Spin conditions in density-matrix bounds: TiF, (9e, 9o)

The bond length is set to 1.77 Å. H is the Coulomb Hamiltonian of 9 electrons in the 9 natural orbitals of a CASSCF/def2-TZVP solution, averaged equally over ⁴A₂ and ²A₁, with 11 inner orbitals (7 a₁, 2 b₁, 2 b₂) kept full. This finite model is defined by its integrals in double precision, and its lower bounds say nothing about the continuum.

Orbitals (C2v labels; main atomic weights; outer means beyond the valence shells):
1 (a₁): σ on F; F 2p 87%, Ti 3d 8%
2 (b₁), 3 (b₂): F 2pπ
4 (a₁): σ on Ti; Ti 4s 81%, Ti 3d 15%
5 (a₁), 6 (a₂): Ti 3dδ
7 (a₁): partly outer F pσ
8 (b₁), 9 (b₂): outer F pπ

The determinant Φ with occupations |222111000⟩ and unpaired spins up lies at −947.9223 hartree. E is H's lowest quartet eigenvalue, in millihartree (mEh) from there, and −E will be called the correlation energy. How much does each way of imposing the spin tighten the lower bound, and can the bounds order the quartet and the doublet of this H?

Energy bounds are rounded outwards (lower ones down, upper ones up). The gaps and percentages that follow come from the printed numbers.

⟨H⟩ is linear in the one- and two-electron density matrices (the moments), so its minimum under conditions that every state obeys is a lower bound, here certified in interval arithmetic. The minimizing moments are called the optimum. With annihilators a, occupations n = a†a and their total N, ⟨B†B⟩ ≥ 0 for any linear combination B of monomials aa (D), a†a† (Q) or a†a (G). For aaa (T1) or a†aa (T2), the three-electron terms cancel in ⟨B†B + BB†⟩ ≥ 0. T2′ is ⟨B†B + CC†⟩ ≥ 0, where C is of type a†aa and B adds single annihilators to it.

Full CI (1,472 ⁴A₂ functions) gives a state Ψ with the leading weights |222111000⟩ 0.970, |211111011⟩ 0.0061, |112111110⟩ 0.0057, |121111101⟩ 0.0057, |202111020⟩ 0.0036, |220111002⟩ 0.0036 and occupations 1.980, 1.980, 1.980, 1.000, 1.000, 1.000, 0.020, 0.020, 0.020. Ψ proves E ≤ −106.298 and is numerically exact, so a lower bound's gap to that is its own slack. The lowest doublet (²A₁, led by |222210000⟩ 0.960, |222012000⟩ 0.010) is at most −82.957, the lowest sextet (⁶A₂, led by |212111010⟩ 0.438, |221111001⟩ 0.438) is at most 914.1 and the lowest octet (⁸A₂, led by |211111011⟩ 0.756, |112111110⟩ 0.117) is at most 1960.8.

With only ⟨X(N − 9)⟩ = 0, for X = 1 or a†a, every spin is admitted. ⟨X(S_z − 3/2)⟩ = 0 admits every S ≥ 3/2. ⟨S²⟩ = 15/4 on spin-averaged moments admits mixtures, such as 5/8 doublet and 3/8 sextet (5/8×3/4 + 3/8×35/4 = 15/4). Those trial states give 5/8×(−82.957) + 3/8×914.1 ≈ 290.9, which is above E, so this mixture does no harm. One can also fix ⟨S²⟩ together with any S_z of the quartet. In the top component, S_z = 3/2, which is Ψ's and has 6 ↑ and 3 ↓ electrons, ⟨S₋S₊⟩ = 15/4 − 3/2×5/2 = 0, so ⟨XS₊⟩ = 0 as well.

Lower bounds on E, with gaps over the correlation energy (– was not run):
imposed | moments | DQG | DQG+T1 | DQG+T1+T2′ | seconds | ⟨S²⟩ at DQG
no spin | 498 | −111.60 (5.0%) | −109.19 (2.7%) | −106.599 (0.28%) | 0.3/0.7/5.5 | 3.60
S², averaged | 498 | −111.46 (4.9%) | −108.158 (1.7%) | −106.586 (0.27%) | 0.3/0.8/5.0 | 3.75
S_z = 3/2 alone | 1,279 | −108.015 (1.6%) | −107.753 (1.4%) | – | 2.4/3.9 | 3.75
S², S_z = 1/2 | 1,279 | −110.97 (4.4%) | −108.092 (1.7%) | – | 1.8/3.8 | 3.75
S², S_z = 3/2, S₊ | 1,279 | −107.970 (1.6%) | −107.745 (1.4%) | −106.539 (0.23%) | 2.3/4.6/30 | 3.75

The top component closes 68% of the averaged DQG gap. In a true quartet, the projection theorem gives that component's n↑, n↓ = n/2 ± 2/5 ⟨s·S⟩ for an orbital with occupation n and spin s. At the DQG optima (uncertified):
orbital | n↑, n↓ in Ψ | top component | averaged n | averaged ⟨s·S⟩ | implied n↑, n↓
1 | 0.990, 0.990 | 0.990, 0.990 | 1.977 | 0.008 | 0.992, 0.985
2 | 0.990, 0.990 | 0.990, 0.989 | 1.977 | 0.007 | 0.991, 0.986
3 | 0.990, 0.990 | 0.990, 0.989 | 1.977 | 0.007 | 0.991, 0.986
4 | 1.000, 0.000 | 1.000, 0.000 | 1.018 | 1.233 | 1.002, 0.016
5 | 1.000, 0.000 | 1.000, 0.000 | 1.000 | 1.250 | 1.000, 0.000
6 | 1.000, 0.000 | 1.000, 0.000 | 0.985 | 1.238 | 0.988, −0.003
7 | 0.010, 0.010 | 0.010, 0.010 | 0.022 | −0.007 | 0.008, 0.014
8 | 0.010, 0.010 | 0.011, 0.010 | 0.021 | 0.006 | 0.013, 0.008
9 | 0.010, 0.010 | 0.011, 0.010 | 0.021 | 0.006 | 0.013, 0.008
No quartet has n₄↑ = 1.002 or n₆↓ = −0.003.

Even in the top component, the DQG optimum violates T1, for example on orbitals 1 [σ on F], 4 [σ on Ti] and 7 [partly outer F pσ]. Take B₁ = a₄↑a₁↓a₁↑ and B₂ = a₇↑a₁↓a₁↑ (braces are anticommutators).
rounded mean of | Ψ | DQG
{B₁†, B₁} = n₁↑n₁↓n₄↑ + (1−n₁↑)(1−n₁↓)(1−n₄↑) = 1 − n₁↑ − n₁↓ − n₄↑ + n₁↑n₁↓ + n₁↑n₄↑ + n₁↓n₄↑ | 0.98404 | 0.98337
{B₂†, B₂} = n₁↑n₁↓n₇↑ + (1−n₁↑)(1−n₁↓)(1−n₇↑) | 0.00035 | 0.00001
{B₁†, B₂} = [n₁↑n₁↓ − (1−n₁↑)(1−n₁↓)]a†₄↑a₇↑ = −(1 − n₁↑ − n₁↓)a†₄↑a₇↑ | −0.00964 | −0.00966
In the last column the cross term's size exceeds the Cauchy–Schwarz limit √(0.98337×0.00001) = 0.00314. For B = B₁ + 64B₂, ⟨B†B + BB†⟩ = 0.98337 + 4096×0.00001 − 128×0.00966 = −0.21215, against 1.18372 in Ψ. Alone, this 2×2 block gains next to nothing.

There too, the DQG optimum violates T2, for example on orbitals 2 [F 2pπ] and 5 [Ti 3dδ]. For B = a†₂↓a₅↓a₅↑, {B†, B} = (1−n₂↓)n₅↑n₅↓ + n₂↓(1−n₅↑)(1−n₅↓) = n₂↓ − n₂↓n₅↑ − n₂↓n₅↓ + n₅↑n₅↓ has the mean 0.00001 in Ψ, but −0.00004 in that optimum. Alone, this inequality gains next to nothing.

With averaged moments, the DQG optimum violates T1, for example on orbitals 4 [σ on Ti], 6 [Ti 3dδ] and 7 [partly outer F pσ]. Take B₁ = a₇↑a₆↓a₆↑ and B₂ = a₆↓a₆↑a₄↑.
rounded mean of | averaged Ψ | DQG
{B₁†, B₁} = n₆↑n₆↓n₇↑ + (1−n₆↑)(1−n₆↓)(1−n₇↑) = 1 − n₆↑ − n₆↓ − n₇↑ + n₆↑n₆↓ + n₆↑n₇↑ + n₆↓n₇↑ | 0.000 | 0.012
{B₂†, B₂} = n₄↑n₆↑n₆↓ + (1−n₄↑)(1−n₆↑)(1−n₆↓) | 0.000 | −0.001
{B₁†, B₂} = [n₆↑n₆↓ − (1−n₆↑)(1−n₆↓)]a†₇↑a₄↑ = −(1 − n₆↑ − n₆↓)a†₇↑a₄↑ | 0.000 | −0.008
The last column's −0.001 for B₂ is already impossible, and the cross term makes it worse. For B = B₁ + 2B₂, ⟨B†B + BB†⟩ = 0.012 − 4×0.001 − 4×0.008 = −0.024, against 0.000 in the averaged Ψ.

The doublet is bounded with averaged moments and ⟨S²⟩ = 3/4. With the top component's bounds and the two trial energies, that encloses its height above the quartet.
conditions | doublet ≥ | at least | at most
DQG | −93.84 | −93.84 − (−106.298) = 12.458 | −82.957 − (−107.970) = 25.013
DQG+T1 | −85.59 | −85.59 − (−106.298) = 20.708 | −82.957 − (−107.745) = 24.788
DQG+T1+T2′ | −83.274 | −83.274 − (−106.298) = 23.024 | −82.957 − (−106.539) = 23.582
DQG proves that the quartet is the lower of the two in these orbitals, and the last rung pins the splitting to a width of 0.558, or 2.4% of the trial energies' difference.